Random isotopes in a harmonic square brush: the zero-point energy

Atoms of mass 1 on the infinite square brush (a square lattice of A sites, each with one B site hanging from it) have one displacement x each. An A site (1/2 of all) has 4 square bonds and 1 pendant bond, and a B site has 1 pendant bond. A bond costs ½K(x_i − x_j)², with K = 1 (square) and 2 (pendant). Independently, with probability 1/3, each A atom has its mass multiplied by 3.
Bound the quantum ground-state energy per atom, e, with ħ = 1.

Bounds and ranges, including those in percent, are rounded outwards (lower ends down, upper ends up). Gaps and other percentages come from the printed bounds.

Let ξ = 1 or 1/3 be the factor on an A atom's inverse mass, so that ξ_k = ⟨ξᵏ⟩ = 7/9, 19/27, 55/81, 163/243. With D the force-constant matrix in mass-weighted coordinates, e = ½ tr √D per atom. This is 0.906592 to 0.906629 if every ξ = 1, and 0.662914 to 0.662932 if every ξ = 1/3. It is jointly concave in the ξ's and, as a trace norm, jointly convex in their square roots. By Jensen's inequality, the uniform crystal with ξ = 7/9 gives e ≤ 0.83791, and that with ξ = 0.738 ≤ ⟨√ξ⟩² gives e ≥ 0.82462. With Φ the force constants, D has the spectrum of D′ = √Φ M⁻¹ √Φ, which is linear in the ξ's. Raising one ξ lowers D′^(−1/2), and with it the slope of e in any other, so e is also concave in the probability. Two pure domains thus give e ≥ 2/3 × 0.906592 + 1/3 × 0.662914 ≥ 0.82536.

At most μ₀ = 1 mode per atom can have ω > 0. The moments μ_k = tr Dᵏ per atom are sums over closed walks on the atoms. Staying has the weight 6/m on A and 2/m on B, and stepping along a bond −K/m. Using one A atom j times brings a factor ξ_j:
μ₁ = 1 + 3ξ₁ = 10/3
μ₂ = 2 + 4ξ₁ + 18ξ₂ + 2ξ₁² = 1538/81
μ₃ = 4 + 12ξ₁ + 36ξ₂ + 108ξ₃ + 36ξ₁ξ₂ = 3556/27
μ₄ = 8 + 32ξ₁ + 112ξ₂ + 288ξ₃ + 32ξ₁ξ₂ + 648ξ₄ + 288ξ₁ξ₃ + 146ξ₂² + 12ξ₁²ξ₂ + 4ξ₁⁴ = 6498082/6561

Now 2e sums ω over the modes, and μ_k sums ω²ᵏ. By Hölder's inequality, e ≤ ½√(μ₀μ₁) ≤ 0.9129 and e ≥ ½√(μ₁³/μ₂) ≥ 0.6983. Polynomials that are nonnegative for ω ≥ 0 and have no odd power beyond ω, summed over the modes, do better:
(ω − 1.5)²(ω − 2.5)²(ω² + 8ω + 19.75) = ω⁶ − 20.75ω⁴ + 238.1875ω² − 480ω + 277.734375 ≥ 0, so 960e ≤ 277.734375μ₀ + 238.1875μ₁ − 20.75μ₂ + μ₃, or e ≤ 0.8432.
ω(ω − 1.5)²(ω − 3)²(44ω³ + 396ω² + 1251ω + 1458) = 44ω⁸ − 1026ω⁶ + 8322.75ω⁴ − 33716.25ω² + 29524.5ω ≥ 0, so 59049e ≥ 33716.25μ₁ − 8322.75μ₂ + 1026μ₃ − 44μ₄, or e ≥ 0.7774.

Such polynomials with n double roots need the moments up to μ_2n, and the best roots are Gauss nodes. The moments are exact, from an expansion in the fluctuations of ξ with the listed number of terms.
n | μ_2n/μ_(2n−1) | terms | e ≥ | e ≤ | gap/upper bound | seconds from n − 1 to n
2 | 7.52 | 224 | 0.785 | 0.838 | 6.3% | 0.002
3 | 8.11 | 1250 | 0.8111 | 0.8300 | 2.3% | 0.004
4 | 8.46 | 6400 | 0.8198 | 0.8279 | 0.98% | 0.01
5 | 8.72 | 30996 | 0.8221 | 0.8271 | 0.60% | 0.05
6 | 8.91 | 147402 | 0.8233 | 0.8265 | 0.39% | 0.4
8 | 9.16 | 3166968 | 0.82480 | 0.82610 | 0.16% | 13
The moments haven't caught up with the lower bound from uniform crystals, and 0.82536 ≤ e ≤ 0.82610.

The random mixture lies at most 0.089% above two pure domains. At other probabilities, with n = 7 or the domains for the lower bound:
probability | μ₁ | μ₂ | e ≥ | e ≤ | excess over domains
0.1 | 3.8 | 5372/225 | 0.88222 (domains) | 0.88279 | at most 0.065%
0.25 | 3.5 | 373/18 | 0.84567 (domains) | 0.84644 | at most 0.091%
0.5 | 3 | 140/9 | 0.78475 (domains) | 0.78566 | at most 0.12%
0.75 | 2.5 | 10.5 | 0.72383 (domains) | 0.72463 | at most 0.12%
0.9 | 2.2 | 7.52 | 0.68728 (domains) | 0.68788 | at most 0.088%